Exactly solvable pieces for the spin-1/2 Heisenberg model on the bilayer square-kagome lattice, J = (1, 1, 1, 3/4)

Spins 1/2 sit on the infinite bilayer square-kagome lattice. Its 2D cell has twelve sites (A1 to A4, B1 to B8), and B4(0,1) is B4 shifted by (0,1) cells. Each cell's 30 bonds form four symmetry classes:
class 1, J₁ = 1: A1–B1, A1–B2, A1–B4(0,1), A1–B5(0,1), A2–B3, A2–B6(0,1), A2–B7, A2–B8(0,1), A3–B1, A3–B2(−1,0), A3–B4, A3–B5(−1,0), A4–B3(−1,0), A4–B6, A4–B7, A4–B8(−1,0) (in a layer, making separate nets)
class 2, J₂ = 1: B1–B2, B1–B4, B2–B5, B3–B7, B3–B8, B4–B5, B6–B7, B6–B8 (in a layer, making squares)
class 3, J₃ = 1: A1–A2, A3–A4 (rungs, making dimers)
class 4, J₄ = 3/4: B1–B7, B2–B3, B4–B6, B5–B8 (rungs, making dimers)
H = Σ J Sᵢ·Sⱼ counts each bond once, with ħ = 1. Bound the ground-state energy per site, e.

Decimal bounds are rounded outwards (lower ones down, upper ones up). Gaps and percentages come from the printed numbers.

Let cₖ be the mean of ⟨S·S⟩ over class k. The classes have 4/3, 2/3, 1/6 and 1/3 bonds per site, so e = (4/3)c₁ + (2/3)c₂ + (1/6)c₃ + (1/4)c₄. An operator inequality on a small piece, averaged over its symmetry copies, constrains c₁, c₂, c₃ and c₄ in any state. Minimizing e under such constraints gives a lower bound. A piece's sites are numbered as listed, and a sum of spins shares its letter with its quantum number.

Single bonds allow −3/4 ≤ c₁, c₂, c₃, c₄ ≤ 1/4, so e ≥ −29/16, with the optimum c = (−3/4, −3/4, −3/4, −3/4).

Stars.
(a) On the four-arm star {B1, A1, A3, B2, B4}, K = S₂+S₃+S₄+S₅ and T = S₁+K give S₁·K = (1/2)T(T+1) − (1/2)K(K+1) − 3/8, with minimum −3/2 at (K, T) = (2, 3/2) (next −1 at (1, 1/2), then 0 at (0, 1/2)). Its bonds 1–2, 1–3 (class 1) and 1–4, 1–5 (class 2) give 2c₁ + 2c₂ ≥ −3/2, which the last optimum's −3 violates.
(b) On the five-arm star {A1, A2, B1, B2, B4(0,1), B5(0,1)}, K = S₂+…+S₆ and T = S₁+K give S₁·K = (1/2)T(T+1) − (1/2)K(K+1) − 3/8, with minimum −7/4 at (K, T) = (5/2, 2) (next −5/4 at (3/2, 1), then −3/4 at (1/2, 0)). Its bonds 1–3, 1–4, 1–5, 1–6 (class 1) and 1–2 (class 3) give 4c₁ + c₃ ≥ −7/4, which the last optimum's −15/4 violates.
(c) The five-arm star {B1, A1, A3, B2, B4, B7} has the levels of (b). Its bonds 1–2, 1–3 (class 1), 1–4, 1–5 (class 2) and 1–6 (class 4) give 2c₁ + 2c₂ + c₄ ≥ −7/4, which the last optimum's −15/4 violates.
By (a), (b) and (c), e = (1/12)(2c₁ + 2c₂) + (1/6)(4c₁ + c₃) + (1/4)(2c₁ + 2c₂ + c₄) ≥ −1/8 − 7/24 − 7/16 = −41/48, now at c = (−1/4, −1/2, −3/4, −1/4).

Simplices.
(d) On the triangle {A1, B1, B2}, T = S₁+S₂+S₃ gives S₁·S₂ + S₁·S₃ + S₂·S₃ = (1/2)T(T+1) − 9/8, with minimum −3/4 at T = 1/2 (next 3/4 at 3/2). Its bonds 1–2, 1–3 (class 1) and 2–3 (class 2) give 2c₁ + c₂ ≥ −3/4, which the last optimum's −1 violates.
The new optimum also rests on a piece of an earlier kind.
(e) The four-arm star {B1, A1, B2, B4, B7} has the levels of (a). Its bonds 1–2 (class 1), 1–3, 1–4 (class 2) and 1–5 (class 4) give c₁ + 2c₂ + c₄ ≥ −3/2, which the last optimum's −3/2 just meets.
By (e), (b), (c) and (d), e = (1/6)(c₁ + 2c₂ + c₄) + (1/6)(4c₁ + c₃) + (1/12)(2c₁ + 2c₂ + c₄) + (1/6)(2c₁ + c₂) ≥ −1/4 − 7/24 − 7/48 − 1/8 = −13/16, now at c = (−1/4, −1/4, −3/4, −3/4).

Complete multipartite pieces gain nothing, as c = (−1/4, −1/4, −3/4, −3/4) still satisfies all 3 inequalities kept for these pieces, which aren't listed here.

Pieces with weighted inner bonds.
(f) On the 5-site piece {B1, B4, B7, A1, B2}, K = S₄+S₅, L = S₂+S₃+K and T = S₁+L give 2S₁·L + S₄·S₅ = T(T+1) − L(L+1) + (1/2)K(K+1) − 3/2, with minimum −11/4 at (K, L, T) = (0, 1, 1/2) and (1, 2, 3/2) (next −7/4 at (1, 1, 1/2)). Its bonds 1–4, 4–5 (class 1), 1–2, 1–5 (class 2) and 1–3 (class 4), counted with their weights, give 3c₁ + 4c₂ + 2c₄ ≥ −11/4, which the last optimum's −13/4 violates.
(g) On the 6-site piece {A1, A2, B1, B2, B4(0,1), B5(0,1)}, K = S₃+S₄, L = S₅+S₆, M = S₂+K+L and T = S₁+M give 2S₁·M + S₅·S₆ + S₃·S₄ = T(T+1) − M(M+1) + (1/2)L(L+1) + (1/2)K(K+1) − 9/4, with minimum −3 at (K, L, M, T) = (0, 0, 1/2, 0), (0, 1, 3/2, 1) and (1, 1, 5/2, 2) (next −2 at (0, 1, 1/2, 0) and (1, 1, 3/2, 1)), up to swapping like groups of sites. Its bonds 1–3, 1–4, 1–5, 1–6 (class 1), 3–4, 5–6 (class 2) and 1–2 (class 3), counted with their weights, give 8c₁ + 2c₂ + 2c₃ ≥ −3, which the last optimum's −4 violates.
(h) The 6-site piece {B1, B7, A1, B2, A3, B4} has the levels of (g). Its bonds 1–3, 1–5, 3–4, 5–6 (class 1), 1–4, 1–6 (class 2) and 1–2 (class 4), counted with their weights, give 6c₁ + 4c₂ + 2c₄ ≥ −3, which the last optimum's −4 violates.
By (f), (g) and (h), e = (1/36)(3c₁ + 4c₂ + 2c₄) + (1/12)(8c₁ + 2c₂ + 2c₃) + (7/72)(6c₁ + 4c₂ + 2c₄) ≥ −11/144 − 1/4 − 7/24 = −89/144, now at c = (−1/12, −5/12, −3/4, −5/12).

Trial states give upper bounds.
Point the spins in a plane, with A1 at 0°, A2 at 180°, A3 at 0°, A4 at 180°, B1 at 120°, B2 at 240°, B3 at 60°, B4 at 240°, B5 at 120°, B6 at 60°, B7 at 300°, B8 at 300° in every cell. Then c₁ = (1/4)cos 120°, c₂ = (1/4)cos 120°, c₃ = (1/4)cos 180° and c₄ = (1/4)cos 180°, so e ≤ −17/48 < −0.3541.
Put A2, A4, B2, B4, B7 and B8 down and A1, A3, B1, B3, B5 and B6 up in every cell. Then 8 of 16, 8 of 8, 2 of 2 and 4 of 4 bonds are antiparallel, so c = (0, −1/4, −1/4, −1/4) and e ≤ −13/48 < −0.2708.
On each antiparallel bond, with i up and j down, now apply exp(−2iθ SˣᵢSʸⱼ), and write s = sin θ, u = cos θ. These gates commute, and a partner of spin S shortens a site's mean spin by u^(2S). Summing 2S over a site's partners gives m = 3 (A1, A2, A3, A4, B1, B5, B7, B8) and 5 (B2, B3, B4, B6). With g = uᵐ⁻¹, a gated bond's ⟨S·S⟩ is multiplied by gᵢgⱼ + s(gᵢ + gⱼ), and any other's by u^(2S) for each partner that its ends don't share:
  c₁ = (1/8)u⁴ − (1/8)u⁶ − (1/8)su² − (1/8)su⁴
  c₂ = −(1/4)u⁶ − (1/4)su² − (1/4)su⁴
  c₃ = −(1/4)u⁴ − (1/2)su²
  c₄ = −(1/8)u⁴ − (1/8)u⁸ − (1/4)su² − (1/4)su⁴
At s = 0.33, c ≈ (−0.0587, −0.3159, −0.3455, −0.3171) and e ≤ −0.4257.
Or isolate the bonds {A1, A2} and {A3, A4} and the squares {B1, B5, B2, B4} and {B3, B6, B7, B8}, repeated in every cell. Rotation-averaged ground states make all other bonds vanish. On {B1, B5, B2, B4}, K = S₁+S₂, L = S₃+S₄ and T = K+L give K·L = (1/2)T(T+1) − (1/2)L(L+1) − (1/2)K(K+1), with minimum −2 at (K, L, T) = (1, 1, 0). So e ≤ (−2 × 3/4 − 2 × 2)/12 = −11/24 < −0.4583.

Each row keeps the pieces above it, except in the last column. Gaps run from the exact fractions above to the −11/24 of the product of pieces, relative to its magnitude.
pieces added | inequalities kept for these pieces (the strongest for each left side) | e ≥ | gap | e ≥ from these and single bonds
single bonds | 8 | −1.8125 | 295% | −1.8125
stars | 17 | −0.8542 | 86% | −0.8542
simplices | 1 | −0.8125 | 77% | −0.8125
complete multipartite pieces | 3 | −0.8125 | 77% | −1.4584
pieces with weighted inner bonds | 25 | −0.6181 | 35% | −0.6181
The last column also rests on:
  2c₁ + c₃ + c₄ ≥ −2, from equal weights on the square {A1, B3, A2, B2} (opposite corners first)
  2c₂ + 2c₄ ≥ −2, from equal weights on the square {B1, B3, B2, B7} (opposite corners first)
  4c₂ ≥ −2, from equal weights on the square {B1, B5, B2, B4} (opposite corners first)
  for simplices, e = (1/6)c₃ + (1/4)c₄ + (2/3)(2c₁ + c₂) ≥ −1/8 − 3/16 − 1/2 = −13/16
  for complete multipartite pieces, e = c₁ + (1/6)(2c₁ + c₃ + c₄) + (1/24)(2c₂ + 2c₄) + (7/48)(4c₂) ≥ −3/4 − 1/3 − 1/12 − 7/24 = −35/24
Of the inequalities kept in all rows together, 35 aren't printed above, as no bound in the table needs them.

So −0.6181 ≤ e ≤ −0.4583. The product of pieces, with c = (0, −1/2, −3/4, 0), leaves slack 3/4 in (f), 1/2 in (g) and 1 in (h). Multiplied by 1/36, 1/12 and 7/72, that is 13%, 26% and 61% of the gap of 23/144. With e ≤ −11/24, single bonds and the lettered inequalities force −0.500 ≤ c₁ ≤ 0.142.

Varying J₂ alone also uses:
  2c₂ ≥ −1, from equal weights on the two-arm star {B1, B2, B4}
  2c₁ + c₄ ≥ −5/4, from equal weights on the three-arm star {B1, A1, A3, B7}
  8c₁ + 2c₂ ≥ −5/2, from weights 2 (1–2, 1–3, 1–4, 1–5) and 1 (2–3, 4–5) on the bow tie {A1, B1, B2, B4(0,1), B5(0,1)}
The bound is then a broken line:
J₂ | optimal c | e ≥
0 to 5/16 | (−3/8, 1/4, −1/4, −1/2) | −2/3 + (1/6)J₂
5/16 to 3/4 | (−9/28, 1/28, −1/4, −17/28) | −209/336 + (1/42)J₂
3/4 to 11/12 | (−1/4, 0, −1/2, −3/4) | −29/48
11/12 to 31/32 | (−3/20, −3/20, −3/4, −3/4) | −41/80 − (1/10)J₂
31/32 to 1 | (−1/12, −5/12, −3/4, −5/12) | −49/144 − (5/18)J₂
1 to 2 | (−1/12, −1/2, −2/3, −1/4) | −41/144 − (1/3)J₂